Testing 15 moments of five fermion modes

The c are fermion operators, and n = c†c. Does any state have these means?
  (a) ⟨n₂⟩ = 0.34, ⟨n₃⟩ = 0.46, ⟨n₄⟩ = 0.4, ⟨n₅⟩ = 0.72, ⟨n₂n₃⟩ = 0.14, ⟨n₂n₄⟩ = 0.06, ⟨n₂n₅⟩ = 0.34, ⟨n₃n₄⟩ = 0.14, ⟨n₄n₅⟩ = 0.1, ⟨c†₃c₅⟩ = 0.2, ⟨n₂c†₃c₅⟩ = 0.04, ⟨n₄c†₃c₅⟩ = 0, ⟨c†₁c†₃c₄c₂⟩ = 0.02, ⟨c†₁c†₄c₃c₂⟩ = 0.3, ⟨c†₁c†₅c₄c₂⟩ = 0.28
  (b) ⟨n₂⟩ = 0.82, ⟨n₃⟩ = 0.24, ⟨n₄⟩ = 0.82, ⟨n₅⟩ = 0.92, ⟨n₂n₃⟩ = 0, ⟨n₂n₄⟩ = 0.08, ⟨n₂n₅⟩ = 0.04, ⟨n₃n₄⟩ = 0, ⟨n₄n₅⟩ = 0.78, ⟨c†₃c₅⟩ = −0.24, ⟨n₂c†₃c₅⟩ = 0.06, ⟨n₄c†₃c₅⟩ = −0.1, ⟨c†₁c†₃c₄c₂⟩ = −0.34, ⟨c†₁c†₄c₃c₂⟩ = 0.22, ⟨c†₁c†₅c₄c₂⟩ = 0
  (c) ⟨n₂⟩ = 0.8, ⟨n₃⟩ = 0.44, ⟨n₄⟩ = 0.46, ⟨n₅⟩ = 0.64, ⟨n₂n₃⟩ = 0.16, ⟨n₂n₄⟩ = 0.24, ⟨n₂n₅⟩ = 0.24, ⟨n₃n₄⟩ = 0.2, ⟨n₄n₅⟩ = 0.06, ⟨c†₃c₅⟩ = −0.18, ⟨n₂c†₃c₅⟩ = −0.08, ⟨n₄c†₃c₅⟩ = 0.2, ⟨c†₁c†₃c₄c₂⟩ = −0.14, ⟨c†₁c†₄c₃c₂⟩ = −0.04, ⟨c†₁c†₅c₄c₂⟩ = −0.4
  (d) ⟨n₂⟩ = 0.58, ⟨n₃⟩ = 0.58, ⟨n₄⟩ = 0.82, ⟨n₅⟩ = 0.98, ⟨n₂n₃⟩ = 0.06, ⟨n₂n₄⟩ = 0.36, ⟨n₂n₅⟩ = 0.16, ⟨n₃n₄⟩ = 0.06, ⟨n₄n₅⟩ = 0.16, ⟨c†₃c₅⟩ = −0.46, ⟨n₂c†₃c₅⟩ = 0.14, ⟨n₄c†₃c₅⟩ = 0, ⟨c†₁c†₃c₄c₂⟩ = −0.4, ⟨c†₁c†₄c₃c₂⟩ = 0.1, ⟨c†₁c†₅c₄c₂⟩ = −0.2

(a) For A = x₁·n₂c₁ + x₂·c†₃c₄c₂ + x₃·c†₄c₃c₂ + x₄·c†₅c₄c₂ with real x, every state has ⟨A†A + AA†⟩ = xᵀMx ≥ 0 (the T2 condition). Here Mᵢⱼ is the real part of ⟨Oᵢ†Oⱼ + OⱼOᵢ†⟩, for the operators O in A. The given means are real, so the adjoint of each operator has the same mean:
  M₁₁ = ⟨n₂⟩; M₁₂ = −⟨c†₁c†₃c₄c₂⟩; M₁₃ = −⟨c†₁c†₄c₃c₂⟩; M₁₄ = −⟨c†₁c†₅c₄c₂⟩
  M₂₂ = ⟨n₃⟩ − ⟨n₂n₃⟩ + ⟨n₂n₄⟩ − ⟨n₃n₄⟩; M₂₃ = 0; M₂₄ = ⟨c†₃c₅⟩ − ⟨n₂c†₃c₅⟩ − ⟨n₄c†₃c₅⟩
  M₃₃ = ⟨n₄⟩ + ⟨n₂n₃⟩ − ⟨n₂n₄⟩ − ⟨n₃n₄⟩; M₃₄ = 0
  M₄₄ = ⟨n₅⟩ + ⟨n₂n₄⟩ − ⟨n₂n₅⟩ − ⟨n₄n₅⟩
With the given numbers, M = [[0.34, −0.02, −0.3, −0.28], [−0.02, 0.24, 0, 0.16], [−0.3, 0, 0.34, 0], [−0.28, 0.16, 0, 0.34]]. No principal 2 × 2 minor is negative. Completing squares,
  50xᵀMx = (1/17)(−15x₁ + 17x₃)² + (1/12)(−x₁ + 12x₂ + 8x₄)² + (5/21)(−8x₁ + 7x₄)² − (5501/476)x₁².

The squared forms are independent, so a negative coefficient makes xᵀMx negative for some x, and no state has these means. For example, A = n₂c₁ + c†₄c₃c₂ + c†₅c₄c₂ demands ⟨n₂⟩ + ⟨n₄⟩ + ⟨n₅⟩ + ⟨n₂n₃⟩ − ⟨n₂n₅⟩ − ⟨n₃n₄⟩ − ⟨n₄n₅⟩ − 2⟨c†₁c†₄c₃c₂⟩ − 2⟨c†₁c†₅c₄c₂⟩ ≥ 0, but 0.34 + 0.4 + 0.72 + 0.14 − 0.34 − 0.14 − 0.1 − 2·0.3 − 2·0.28 = −0.14.

(b) With the given numbers, M = [[0.82, 0.34, −0.22, 0], [0.34, 0.32, 0, −0.2], [−0.22, 0, 0.74, 0], [0, −0.2, 0, 0.18]]. Completing squares,
  50xᵀMx = (1/9)(−10x₂ + 9x₄)² + (1/37)(−11x₁ + 37x₃)² + (1/396)(153x₁ + 44x₂)² − (34813/1628)x₁².

No state has these means: A = n₂c₁ − 2c†₃c₄c₂ − 2c†₅c₄c₂ demands ⟨n₂⟩ + 4⟨n₃⟩ + 4⟨n₅⟩ + 8⟨c†₃c₅⟩ − 4⟨n₂n₃⟩ + 8⟨n₂n₄⟩ − 4⟨n₂n₅⟩ − 4⟨n₃n₄⟩ − 4⟨n₄n₅⟩ − 8⟨n₂c†₃c₅⟩ − 8⟨n₄c†₃c₅⟩ + 4⟨c†₁c†₃c₄c₂⟩ + 4⟨c†₁c†₅c₄c₂⟩ ≥ 0, but 0.82 + 4·0.24 + 4·0.92 + 8·(−0.24) + 8·0.08 − 4·0.04 − 4·0.78 − 8·0.06 − 8·(−0.1) + 4·(−0.34) = −0.14.

(c) With the given numbers, M = [[0.8, 0.14, 0.04, 0.4], [0.14, 0.32, 0, −0.3], [0.04, 0, 0.18, 0], [0.4, −0.3, 0, 0.58]]. Completing squares,
  50xᵀMx = (1/9)(2x₁ + 9x₃)² + (1/16)(7x₁ + 16x₂ − 15x₄)² + (1/3824)(425x₁ + 239x₄)² − (23105/2151)x₁².

No state has these means: A = n₂c₁ − 2c†₃c₄c₂ − 2c†₅c₄c₂ demands ⟨n₂⟩ + 4⟨n₃⟩ + 4⟨n₅⟩ + 8⟨c†₃c₅⟩ − 4⟨n₂n₃⟩ + 8⟨n₂n₄⟩ − 4⟨n₂n₅⟩ − 4⟨n₃n₄⟩ − 4⟨n₄n₅⟩ − 8⟨n₂c†₃c₅⟩ − 8⟨n₄c†₃c₅⟩ + 4⟨c†₁c†₃c₄c₂⟩ + 4⟨c†₁c†₅c₄c₂⟩ ≥ 0, but 0.8 + 4·0.44 + 4·0.64 + 8·(−0.18) − 4·0.16 + 8·0.24 − 4·0.24 − 4·0.2 − 4·0.06 − 8·(−0.08) − 8·0.2 + 4·(−0.14) + 4·(−0.4) = −0.16.

(d) With the given numbers, M = [[0.58, 0.4, −0.1, 0.2], [0.4, 0.82, 0, −0.6], [−0.1, 0, 0.46, 0], [0.2, −0.6, 0, 1.02]]. Completing squares,
  50xᵀMx = (1/23)(−5x₁ + 23x₃)² + (1/41)(20x₁ + 41x₂ − 30x₄)² + (1/48831)(1010x₁ + 1191x₄)² − (74878/27393)x₁².

No state has these means: A = 3n₂c₁ − 3c†₃c₄c₂ + c†₄c₃c₂ − 2c†₅c₄c₂ demands 9⟨n₂⟩ + 9⟨n₃⟩ + ⟨n₄⟩ + 4⟨n₅⟩ + 12⟨c†₃c₅⟩ − 8⟨n₂n₃⟩ + 12⟨n₂n₄⟩ − 4⟨n₂n₅⟩ − 10⟨n₃n₄⟩ − 4⟨n₄n₅⟩ − 12⟨n₂c†₃c₅⟩ − 12⟨n₄c†₃c₅⟩ + 18⟨c†₁c†₃c₄c₂⟩ − 6⟨c†₁c†₄c₃c₂⟩ + 12⟨c†₁c†₅c₄c₂⟩ ≥ 0, but 9·0.58 + 9·0.58 + 0.82 + 4·0.98 + 12·(−0.46) − 8·0.06 + 12·0.36 − 4·0.16 − 10·0.06 − 4·0.16 − 12·0.14 + 18·(−0.4) − 6·0.1 + 12·(−0.2) = −0.26.